Density-matrix conditions for the cation of 1,2-dihydro-1,2-azaborine in the Hubbard model

The neutral parent is C₄H₆BN, with the SMILES B1C=CC=CN1. Its six heavy atoms, numbered in that order, have one π orbital each, and the six bonds are 1–2–3–4–5–6 and 1–6. The Hamiltonian is H = −t Σ hᵢⱼ + Σ εᵢnᵢ + U Σ nᵢ↑nᵢ↓, where hᵢⱼ = Σσ (c†ᵢσ cⱼσ + h.c.) hops along a bond. Here t = 1 and U = 1, so energies are in units of t. The site energy εᵢ is 1.5 on boron 1, −2 on nitrogen 6, and 0 elsewhere.

We bound E₀, the lowest energy of this finite lattice model with five π electrons and any spin, by minimizing ⟨H⟩ under conditions that every two-electron density matrix obeys. The dual solutions are verified in interval arithmetic.

Bounds are rounded outwards (lower ones down, upper ones up). Gaps, gains and their percentages come from the printed numbers.

The Hückel levels are −2.719, −1.501, −0.746, 0.683, 1.431 and 2.353, so five free electrons leave an open shell, with one in the orbital at −0.746. The best determinant found gives E₀ ≤ −7.9423 and a Lanczos vector of spin 1/2 over 300 determinants gives E₀ ≤ −7.9968, a correlation energy of 0.0545.

Averaged over spin rotations, the one- and two-electron density matrices have 372 distinct entries, which fix ⟨H⟩ and are tied by ⟨Σnᵢ⟩ = 5 and ⟨c†c(Σnᵢ − 5)⟩ = 0. Condition D asks for ⟨A†A⟩ ≥ 0 for every combination A of products cc, which gives blocks of 21 singlet and 15 triplet pairs. Alone, it lets all 10 electron pairs take the ground state of two electrons with the one-body terms divided by 4. That energy is at least −1.1384 for a singlet and −1.0551 for a triplet, so E₀ ≥ 10×(−1.1384) = −11.3840. This puts 4.32 electrons in one orbital.

Q does the same for c†c†, and G for c†c less a constant, with 36 charge and 36 spin operators. T1 and T2 ask for ⟨A†A + AA†⟩ ≥ 0 with A made of ccc or of c†cc, in which three-electron terms cancel; T2 has 216 spin-½ and 90 spin-3/2 operators.

conditions | largest block | seconds | E₀ ≥ | gap/correlation energy
DQ | 21 | 0.2 | −8.098 | 186%
DG | 36 | 0.4 | −8.0191 | 41%
DQG | 36 | 0.6 | −8.0123 | 28%
DQG + T1 | 70 | 1.2 | −8.0035 | 12%
DQG + T2 terms within a bond | 42 | 0.6 | −8.0123 | 28%
DQG + T2 terms on any two atoms | 96 | 1 | −8.0072 | 19%
DQG + T1 + T2 | 216 | 6.7 | −7.9982 | 2.6%
DQG at Sᶻ = ½, without the spin average | 71 | 4.1 | −8.0003 | 6.4%

The optima found violate the missing conditions by these lowest eigenvalues, for A with a unit vector of coefficients over distinct products of spin orbitals.

optimum | Q (singlet, triplet) | G (charge, spin) | T1 (spin ½, 3/2) | T2 (spin ½, 3/2)
D | −1.5, −1.5 | −2.2, −6.5 | −1.5, −1.5 | −6.5, −6.5
DQ | imposed | −0.024, −0.024 | −0.016, −0.0091 | −0.041, −0.030
DG | −0.039, −0.00032 | imposed | −0.041, −0.0034 | −0.068, −0.0058
DQG | imposed | imposed | −0.0038, −0.0023 | −0.0059, −0.0048
DQG + T1 | imposed | imposed | imposed | −0.0016, −0.0014

A most violated T2 operator at the DQG optimum has 4%, 57% and 39% of its weight on one, two and three atoms. Of the 0.0141 that T1 and T2 gain together, T1 alone brings 62% and T2 within bonds 0%. Taking one block out of DQG lowers its unrounded bound by 0.035 for G's spin block, 0.019 for D's singlets, 0.007 for Q's singlets, 0.004 for G's charge block and 0.003 for D's triplets, and by under 0.001 for Q's triplets. Some of the uncertified optimal moments compare with the trial state's as follows.

moment | DQ | DQG | all five | trial state
⟨n₁⟩ | 0.275 | 0.270 | 0.269 | 0.268
⟨n₂⟩ | 0.820 | 0.817 | 0.817 | 0.816
⟨n₃⟩ | 0.871 | 0.867 | 0.866 | 0.866
⟨n₄⟩ | 0.821 | 0.823 | 0.822 | 0.822
⟨n₅⟩ | 0.641 | 0.622 | 0.620 | 0.620
⟨n₁↑n₁↓⟩ | 0.004 | 0.008 | 0.010 | 0.011
⟨n₂↑n₂↓⟩ | 0.081 | 0.101 | 0.105 | 0.105
⟨n₃↑n₃↓⟩ | 0.128 | 0.152 | 0.156 | 0.156
⟨n₄↑n₄↓⟩ | 0.090 | 0.119 | 0.125 | 0.126
⟨n₅↑n₅↓⟩ | 0.037 | 0.058 | 0.064 | 0.065
⟨h₁₂⟩ | 0.631 | 0.633 | 0.632 | 0.632
⟨h₁₆⟩ | 0.913 | 0.920 | 0.920 | 0.920
⟨h₂₃⟩ | 1.346 | 1.332 | 1.333 | 1.333
⟨h₃₄⟩ | 1.254 | 1.265 | 1.265 | 1.266
⟨h₄₅⟩ | 0.975 | 0.988 | 0.992 | 0.992
⟨S₁·S₂⟩ | −0.027 | −0.019 | −0.020 | −0.019
⟨S₁·S₆⟩ | −0.108 | −0.088 | −0.085 | −0.084
⟨S₂·S₃⟩ | −0.273 | −0.217 | −0.212 | −0.212
⟨S₃·S₄⟩ | −0.232 | −0.192 | −0.185 | −0.185
natural occupation 2 | 1.983 | 1.984 | 1.984 | 1.984
natural occupation 3 | 0.995 | 0.998 | 1.000 | 0.999
natural occupation 4 | 0.017 | 0.015 | 0.014 | 0.013

As the electron number N varies, the first three rungs give these lower bounds.

N | best determinant | trial spin | E₀ ≤ | DQ | DG | DQG | last gap/correlation energy
4 | −7.4260 | 0 | −7.4851 | −7.539 | −7.4879 | −7.4868 | 2.9%
5 | −7.9423 | 1/2 | −7.9968 | −8.098 | −8.0191 | −8.0123 | 28%
6 | −8.1991 | 0 | −8.2773 | −8.413 | −8.2906 | −8.2848 | 9.6%
7 | −7.031 | 1/2 | −7.091 | −7.209 | −7.141 | −7.110 | 32%
8 | −5.6078 | 0 | −5.6772 | −5.750 | −5.711 | −5.6797 | 3.6%